Positive operators on two qubits: is AB + BA ≥ 0?

X, Y, Z are Pauli matrices, and a string is a product of them. Show that A and B are nonnegative, and decide whether AB + BA ≥ 0, as it would be for numbers.
  (a) A = 6 − 2X₁ − 4Z₁ + Z₁X₂; B = 8 − 3Z₁ − 3X₁Z₂ − 3Y₁Y₂
  (b) A = 4 − X₁ + 2Z₁ − Z₁X₂; B = 6 − Z₁ − X₁Z₂ − 4Y₁Y₂
  (c) A = 5 + 2X₁ + 3Z₁ − Z₁X₂; B = 8 − Z₁ − 4X₁Z₂ + 3Y₁Y₂
  (d) A = 4 − X₁ − 2Z₁ − Z₁X₂; B = 3 + Z₁ + X₁Z₂ + Y₁Y₂

Bounds are rounded outwards (lower ones down, upper ones up).

(a) A sum Σ aP of mutually anticommuting strings squares to Σ a², so it is at least −√(Σ a²). Splitting the terms into such groups,
  −2X₁ − 4Z₁ ≥ −√(4 + 16) = −2√5
  Z₁X₂ ≥ −1
and A ≥ 5 − 2√5 ≥ 0.52. Likewise
  −3Z₁ − 3X₁Z₂ ≥ −√(9 + 9) = −3√2
  −3Y₁Y₂ ≥ −3
and B ≥ 5 − 3√2 ≥ 0.75. If A and B commuted, that would settle it. But AB − BA = −12iY₁ + 12iZ₁Y₂ + 24iY₁Z₂ − 24iX₁Y₂.

Anticommuting pairs drop out of the symmetric product: AB + BA = 120 + 12Z₂ − 32X₁ − 100Z₁ − 6X₂ − 42Y₁Y₂ − 42X₁Z₂ + 16Z₁X₂. The question is whether M = AB + BA = 120 + 2H is nonnegative, where H = 6Z₂ − 16X₁ − 50Z₁ − 3X₂ − 21Y₁Y₂ − 21X₁Z₂ + 8Z₁X₂.

Take the state (unnormalized, with Z = 1 on ↑):
  4|↑↑⟩ + 5|↑↓⟩ + 2|↓↑⟩ − |↓↓⟩ on sites 1 and 2, with ⟨X₁⟩ = 3/23, ⟨Z₁⟩ = ⟨X₂⟩ = 18/23, ⟨Z₂⟩ = −3/23, ⟨X₁Z₂⟩ = 13/23, ⟨Y₁Y₂⟩ = 14/23, ⟨Z₁X₂⟩ = 22/23
This gives ⟨H⟩ = 6·(−3/23) − 16·(3/23) − 50·(18/23) − 3·(18/23) − 21·(14/23) − 21·(13/23) + 8·(22/23) = −1411/23 ≤ −61.3478. Then ⟨M⟩ = 120 + 2·(−1411/23) = −62/23 ≤ −2.6956, so the inequality is false. M's least eigenvalue (uncertified) is about −2.874.

(b) Grouping the terms,
  −X₁ + 2Z₁ ≥ −√(1 + 4) = −√5
  −Z₁X₂ ≥ −1
and A ≥ 3 − √5 ≥ 0.76. Likewise
  −Z₁ − 4Y₁Y₂ ≥ −√(1 + 16) = −√17
  −X₁Z₂ ≥ −1
and B ≥ 5 − √17 ≥ 0.87. But AB − BA = −2iY₁ + 8iZ₁Y₂ − 4iY₁Z₂ + 16iX₁Y₂.

Now AB + BA = 44 + 2Z₂ − 12X₁ + 16Z₁ + 2X₂ − 30Y₁Y₂ − 12Z₁X₂. The question is whether M = AB + BA = 44 + 2H is nonnegative, where H = Z₂ − 6X₁ + 8Z₁ + X₂ − 15Y₁Y₂ − 6Z₁X₂.

Take the state:
  2|↑↑⟩ + |↑↓⟩ + 3|↓↑⟩ − 3|↓↓⟩ on sites 1 and 2, with ⟨X₁⟩ = 6/23, ⟨Z₁⟩ = −13/23, ⟨X₂⟩ = −14/23, ⟨Z₂⟩ = 3/23, ⟨Y₁Y₂⟩ = 18/23, ⟨Z₁X₂⟩ = 22/23
This gives ⟨H⟩ = 3/23 − 6·(6/23) + 8·(−13/23) − 14/23 − 15·(18/23) − 6·(22/23) = −553/23 ≤ −24.0434. Then ⟨M⟩ = 44 + 2·(−553/23) = −94/23 ≤ −4.0869, so the inequality is false. M's least eigenvalue is about −4.205.

(c) Grouping the terms,
  2X₁ + 3Z₁ ≥ −√(4 + 9) = −√13
  −Z₁X₂ ≥ −1
and A ≥ 4 − √13 ≥ 0.39. Likewise
  −Z₁ − 4X₁Z₂ ≥ −√(1 + 16) = −√17
  3Y₁Y₂ ≥ −3
and B ≥ 5 − √17 ≥ 0.87. But AB − BA = 4iY₁ + 12iZ₁Y₂ − 24iY₁Z₂ − 18iX₁Y₂.

Now AB + BA = 74 − 16Z₂ + 32X₁ + 38Z₁ + 2X₂ + 38Y₁Y₂ − 46X₁Z₂ − 16Z₁X₂. The question is whether M = AB + BA = 74 + 2H is nonnegative, where H = −8Z₂ + 16X₁ + 19Z₁ + X₂ + 19Y₁Y₂ − 23X₁Z₂ − 8Z₁X₂.

Take the state:
  2|↑↑⟩ − 4|↑↓⟩ + 3|↓↑⟩ + 6|↓↓⟩ on sites 1 and 2, with ⟨X₁⟩ = −36/65, ⟨Z₁⟩ = −5/13, ⟨X₂⟩ = 4/13, ⟨Z₂⟩ = −3/5, ⟨X₁Z₂⟩ = 12/13, ⟨Y₁Y₂⟩ = −48/65, ⟨Z₁X₂⟩ = −4/5
This gives ⟨H⟩ = −8·(−3/5) + 16·(−36/65) + 19·(−5/13) + 4/13 + 19·(−48/65) − 23·(12/13) − 8·(−4/5) = −519/13 ≤ −39.9230. Then ⟨M⟩ = 74 + 2·(−519/13) = −76/13 ≤ −5.8461, so the inequality is false. M's least eigenvalue is about −5.896.

(d) Grouping the terms,
  −X₁ − 2Z₁ ≥ −√(1 + 4) = −√5
  −Z₁X₂ ≥ −1
and A ≥ 3 − √5 ≥ 0.76. Likewise
  Z₁ + X₁Z₂ ≥ −√(1 + 1) = −√2
  Y₁Y₂ ≥ −1
and B ≥ 2 − √2 ≥ 0.58. But AB − BA = 2iY₁ − 2iZ₁Y₂ − 4iY₁Z₂ + 4iX₁Y₂.

Now AB + BA = 20 − 2Z₂ − 6X₁ − 4Z₁ − 2X₂ + 6Y₁Y₂ + 6X₁Z₂ − 6Z₁X₂. The question is whether M = AB + BA = 20 + 2H is nonnegative, where H = −Z₂ − 3X₁ − 2Z₁ − X₂ + 3Y₁Y₂ + 3X₁Z₂ − 3Z₁X₂.

Take the state:
  6|↑↑⟩ + 7|↑↓⟩ − 3|↓↑⟩ + 5|↓↓⟩ on sites 1 and 2, with ⟨X₁⟩ = 2/7, ⟨Z₁⟩ = 3/7, ⟨X₂⟩ = 54/119, ⟨Z₂⟩ = −29/119, ⟨X₁Z₂⟩ = −106/119, ⟨Y₁Y₂⟩ = −6/7, ⟨Z₁X₂⟩ = 114/119
This gives ⟨H⟩ = 29/119 − 3·(2/7) − 2·(3/7) − 54/119 + 3·(−6/7) + 3·(−106/119) − 3·(114/119) = −1195/119 ≤ −10.0420. Then ⟨M⟩ = 20 + 2·(−1195/119) = −10/119 ≤ −0.0840, so the inequality is false. M's least eigenvalue is about −0.093.